Local energies of the spin-1 XYZ J₁–J₂ chain with single-ion anisotropy

Each site n ∈ ℤ has a spin Sₙ of length 1 (ħ = 1), and

H = Σₙ [−SˣₙSˣₙ₊₁ − 0.75 (SʸₙSʸₙ₊₁ + SʸₙSʸₙ₊₂) − 0.2 (SᶻₙSᶻₙ₊₁ + SᶻₙSᶻₙ₊₂) − SˣₙSˣₙ₊₂ − 0.5 (Sᶻₙ)²].

Bound the ground-state energy per site, e, by Barta's inequality with Jastrow functions.

Bounds are rounded outwards (lower ones down, upper ones and ⟨H⟩ up). Gaps come from the printed bounds.

No off-diagonal element in the z basis is positive. The ground state is then nonnegative, so for any ψ > 0, e is an average of the local energy Hψ/ψ per site over configurations, and at least its minimum. For spins of length s and z component m, put ψ = φ Π √binomial(2s, s + m). A step from m to m ± 1 then contributes s ∓ m in place of a square root. In patterns, +, 0 and − are m = 1, 0 and −1.

For φ = 1 the local energy is −1.4 on the repeated pattern +, −2 on 0, −1.975 on +0, −2.5 on +−, −43/15 on ++−, −2.7 on +0− and −3.05 on ++−−, and a search of all patterns finds nothing lower than −3.05.

For φ = Πₙ u^((Sᶻₙ)²), lowering Sᶻₙ and lowering Sᶻₙ₊₁ multiplies φ by u^(−2Sᶻₙ − 2Sᶻₙ₊₁ + 2); lowering Sᶻₙ and raising Sᶻₙ₊₁, by u^(−2Sᶻₙ + 2Sᶻₙ₊₁ + 2); lowering Sᶻₙ and lowering Sᶻₙ₊₂, by u^(−2Sᶻₙ − 2Sᶻₙ₊₂ + 2); lowering Sᶻₙ and raising Sᶻₙ₊₂, by u^(−2Sᶻₙ + 2Sᶻₙ₊₂ + 2) (with the values before the move).

pattern | local energy | at u = 10/9
+ | −0.9 − 0.5u⁻² | −1.3050
0 | −2u² | −2.4691
+0 | −1.35 − 0.125u⁻² − 0.5u² | −2.0685
+− | −0.5 − 2u⁻² | −2.1200
+0− | −23/15 − (7/6)u⁻² | −2.4783
++−− | −0.3 − 2.75u⁻² | −2.5275
+0−0 | −1.15 − 0.875u⁻² − 0.5u² | −2.4760

Each piece of the local energy depends on at most three consecutive spins, so a configuration is a path through overlapping words, and the lowest is a cycle. The table shows a few, including the lowest from a search of them all, the pattern ++−−, so e ≥ −2.5275.

For φ = Πₙ u^((Sᶻₙ)²) v^(SᶻₙSᶻₙ₊₁ + SᶻₙSᶻₙ₊₂), lowering Sᶻₙ and lowering Sᶻₙ₊₁ multiplies φ by u^(−2Sᶻₙ − 2Sᶻₙ₊₁ + 2) v^(−Sᶻₙ₋₂ − 2Sᶻₙ₋₁ − Sᶻₙ − Sᶻₙ₊₁ − 2Sᶻₙ₊₂ − Sᶻₙ₊₃ + 1); lowering Sᶻₙ and raising Sᶻₙ₊₁, by u^(−2Sᶻₙ + 2Sᶻₙ₊₁ + 2) v^(−Sᶻₙ₋₂ + Sᶻₙ − Sᶻₙ₊₁ + Sᶻₙ₊₃ − 1); lowering Sᶻₙ and lowering Sᶻₙ₊₂, by u^(−2Sᶻₙ − 2Sᶻₙ₊₂ + 2) v^(−Sᶻₙ₋₂ − Sᶻₙ₋₁ − Sᶻₙ − 2Sᶻₙ₊₁ − Sᶻₙ₊₂ − Sᶻₙ₊₃ − Sᶻₙ₊₄ + 1); lowering Sᶻₙ and raising Sᶻₙ₊₂, by u^(−2Sᶻₙ + 2Sᶻₙ₊₂ + 2) v^(−Sᶻₙ₋₂ − Sᶻₙ₋₁ + Sᶻₙ − Sᶻₙ₊₂ + Sᶻₙ₊₃ + Sᶻₙ₊₄ − 1).

pattern | local energy | at u = 17/16, v = 17/18
+ | −0.9 − 0.5u⁻²v⁻⁷ | −1.5608
0 | −1.75u²v⁻¹ − 0.25u²v | −2.35834
+0 | −0.35 − 0.125(u⁻²v⁻³ + v⁻³) − 0.875v⁻¹ − 0.03125(u²v⁻³ + u²v⁵) − 0.4375u²v⁻¹ | −2.1476
+− | −0.5 − 1.75u⁻²v⁻¹ − 0.25u⁻²v | −2.3505
++−−0 | −1.02 − 1.4u⁻²v − 0.1(u⁻²v³ + v²) | −2.3551

With words of seven spins, the search finds no cycle below the pattern 0, so e ≥ −2.3584.

A matrix-product state of bond dimension 32 gives e ≤ −2.284. Each row below optimizes one factor for every product of z components of its type and of even degree. The factors printed above were simplified, so a row of the same type can do better. A gap is the distance to −2.284 as a fraction of that bound's depth below the infinite-temperature energy of −1/3.

products | factors | e ≥ | gap | some lowest patterns | ⟨H⟩ in ψ | time
one site | 1 | −2.50001 | 11% | 0, ++−− | −2.253 | 0.01 s
pairs, distance ≤ 1 | 2 | −2.493 | 11% | 0, ++−−, ++−0+−−+0− | −2.250 | 0.01 s
pairs, distance ≤ 2 | 3 | −2.356 | 3.7% | 0, +−, ++−−0 | −2.2775 | 0.03 s
pairs, distance ≤ 3 | 4 | −2.349 | 3.3% | 0, +++−−−, ++0−−0 | −2.2804 | 0.3 s
degree ≤ 4, distance ≤ 2 | 8 | −2.350 | 3.4% | 0, ++0−−, ++−0− | −2.2773 | 0.08 s
degree ≤ 4, distance ≤ 3 | 17 | −2.337 | 2.7% | 0, +0−+−, +−+−0 | −2.2806 | 1 s

So local energies and that state give −2.337 ≤ e ≤ −2.284. The lower bound comes from the optimized factors of the row “degree ≤ 4, distance ≤ 3”, by a separate certificate that is not printed. For comparison, locally translation-invariant density matrices on four spins give e ≥ −2.317 (0.07 s), a gap of 0.033, which is 1.6 times narrower than the 0.053 of local energies. Altogether, with those density matrices, −2.317 ≤ e ≤ −2.284.